A one-dimensional mixture of four Bose gases with contact repulsion

Spinless particles fill an infinite line, with ħ = 1, total density 1 and pair potentials λc δ(x − x′). We bound the ground-state energy per particle, E, at λ = 0.02, 0.1, 0.5 and 2.

Species | Density | Mass | c with A | c with B | c with C | c with D
A (boson) | 0.3 | 1 | 3 | 2 | 2 | 1
B (boson) | 0.2 | 1 | 2 | 4 | 1 | 1
C (boson) | 0.3 | 4 | 2 | 1 | 4 | 3
D (boson) | 0.2 | 1.25 | 1 | 1 | 3 | 6

Bounds on E and e(γ) are rounded outwards (lower ones down, upper ones up). Gaps come from the printed numbers.

A Lieb–Liniger gas of density n, inverse mass μ and coupling g has the energy density μn³e(γ)/2, with γ = g/(μn). Here e rises from γ at weak coupling to π²/3, and is enclosed from its integral equation, at the unrounded γ. The lowest state of any symmetry is bosonic, so this is a lower bound for any set of species that share μ and g. Split H into such pieces, where the μ's of those that hold a species add to at most its 1/mass, and the g's of those that hold a pair to at most its λc. The pieces' energies add to a lower bound.

λ | Piece | n | μ | g | γ | e(γ) ≥ | Energy
0.02 | ABCD | 1 | 0.1 | 0.02 | 0.200 | 0.1646 | 0.008230
0.02 | AB | 0.5 | 0.53 | 0.02 | 0.0755 | 0.06704 | 0.002221
0.02 | AC | 0.6 | 0.058 | 0.02 | 0.575 | 0.4109 | 0.002574
0.02 | CD | 0.5 | 0.09 | 0.04 | 0.889 | 0.5835 | 0.003282
0.02 | B | 0.2 | 0.37 | 0.04 | 0.541 | 0.3905 | 0.000578
0.02 | D | 0.2 | 0.61 | 0.06 | 0.492 | 0.3609 | 0.000881
So E ≥ 0.01776.
0.1 | ABCD | 1 | 0.11 | 0.1 | 0.909 | 0.5938 | 0.03266
0.1 | AB | 0.5 | 0.56 | 0.1 | 0.357 | 0.2747 | 0.00961
0.1 | AC | 0.6 | 0.058 | 0.1 | 2.87 | 1.318 | 0.00826
0.1 | CD | 0.5 | 0.079 | 0.2 | 5.06 | 1.779 | 0.00878
0.1 | B | 0.2 | 0.33 | 0.2 | 3.03 | 1.359 | 0.00179
0.1 | D | 0.2 | 0.611 | 0.3 | 2.45 | 1.198 | 0.00293
So E ≥ 0.0640.
0.5 | ABCD | 1 | 0.215 | 0.5 | 2.33 | 1.158 | 0.1245
0.5 | AB | 0.5 | 0.56 | 0.5 | 1.79 | 0.9733 | 0.0341
0.5 | AC | 0.6 | 0.0349 | 0.27 | 12.9 | 2.480 | 0.0093
0.5 | A | 0.3 | 0.1901 | 0.23 | 4.03 | 1.591 | 0.0041
0.5 | B | 0.2 | 0.225 | 1 | 22.2 | 2.773 | 0.0025
0.5 | C | 0.3 | 0.0001 | 1.23 | 41000 | 3.288 | 4×10⁻⁶
0.5 | D | 0.2 | 0.585 | 2.5 | 21.4 | 2.755 | 0.0064
So E ≥ 0.180. Unused coupling: AC 0.23, CD 1.
2 | ABCD | 1 | 0.25 | 1.5 | 6.00 | 1.9185 | 0.23981
2 | ABD | 0.7 | 0.23 | 0.482 | 2.99 | 1.3504 | 0.05327
2 | AB | 0.5 | 0.52 | 2 | 7.69 | 2.1161 | 0.06877
2 | D | 0.2 | 0.32 | 10.018 | 157 | 3.2073 | 0.00411
So E ≥ 0.365. Unused coupling: AA 2.018, AB 0.018, AC 2.5, AD 0.018, BB 4.018, BC 0.5, BD 0.018, CC 6.5, CD 4.5.

From above, a group of species shares one Lieb–Liniger wavefunction, with μ averaged over its particles and g over its pairs. Groups that overlap are independent, and add the mean field λc n n′ for each two of their species. Separate domains divide the line; n is then the density inside one, and its energy is weighted by its share.

λ | Group | Domain (share) | n | μ | g | γ | e(γ) ≤ | Energy
0.02 | AB | 1 (1) | 0.5 | 1 | 0.0536 | 0.107 | 0.093052 | 0.005816
0.02 | CD | 1 (1) | 0.5 | 0.47 | 0.0768 | 0.327 | 0.25441 | 0.007473
Mean field adds 0.006800, so E ≤ 0.02009.
0.1 | A | 1 (0.51) | 10/17 | 1 | 0.3 | 0.510 | 0.3722 | 0.01932
0.1 | D | 1 (0.51) | 20/51 | 0.8 | 0.6 | 1.91 | 1.020 | 0.01255
0.1 | B | 2 (0.49) | 20/49 | 1 | 0.4 | 0.980 | 0.6294 | 0.01049
0.1 | C | 2 (0.49) | 30/49 | 0.25 | 0.4 | 2.61 | 1.246 | 0.01751
Mean field adds 0.02401, so E ≤ 0.0839.
0.5 | A | 1 (0.52) | 15/26 | 1 | 1.5 | 2.60 | 1.242 | 0.0620
0.5 | D | 1 (0.52) | 5/13 | 0.8 | 3 | 9.75 | 2.293 | 0.0271
0.5 | B | 2 (0.48) | 5/12 | 1 | 2 | 4.80 | 1.736 | 0.0301
0.5 | C | 2 (0.48) | 0.625 | 0.25 | 2 | 12.8 | 2.477 | 0.0363
Mean field adds 0.1202, so E ≤ 0.276.
2 | ABD | 1 (0.74) | 35/37 | 33/35 | 222/49 | 5.08 | 1.783 | 0.5265
2 | C | 2 (0.26) | 15/13 | 0.25 | 8 | 27.7 | 2.865 | 0.1430
So E ≤ 0.670.

Method | λ = 0.02 | λ = 0.1 | λ = 0.5 | λ = 2
E ≥, pieces of one species (0.03 s per λ) | 0.00733 | 0.0238 | 0.051 | 0.069
E ≥, pieces of up to two species (0.09 s) | 0.01502 | 0.0541 | 0.140 | 0.223
E ≥, pieces of up to three species (0.2 s) | 0.01769 | 0.0632 | 0.169 | 0.347
E ≥, pieces of up to four species (0.2 s) | 0.01776 | 0.0640 | 0.180 | 0.365
E ≤, all independent | 0.02014 | 0.0879 | 0.372 | 1.350
E ≤, one group | 0.02074 | 0.0904 | 0.328 | 0.719
E ≤, all apart | 0.03418 | 0.1383 | 0.429 | 0.783
E ≤, best grouping | 0.02009 | 0.0839 | 0.276 | 0.670
best gap/upper bound | 12% | 24% | 35% | 46%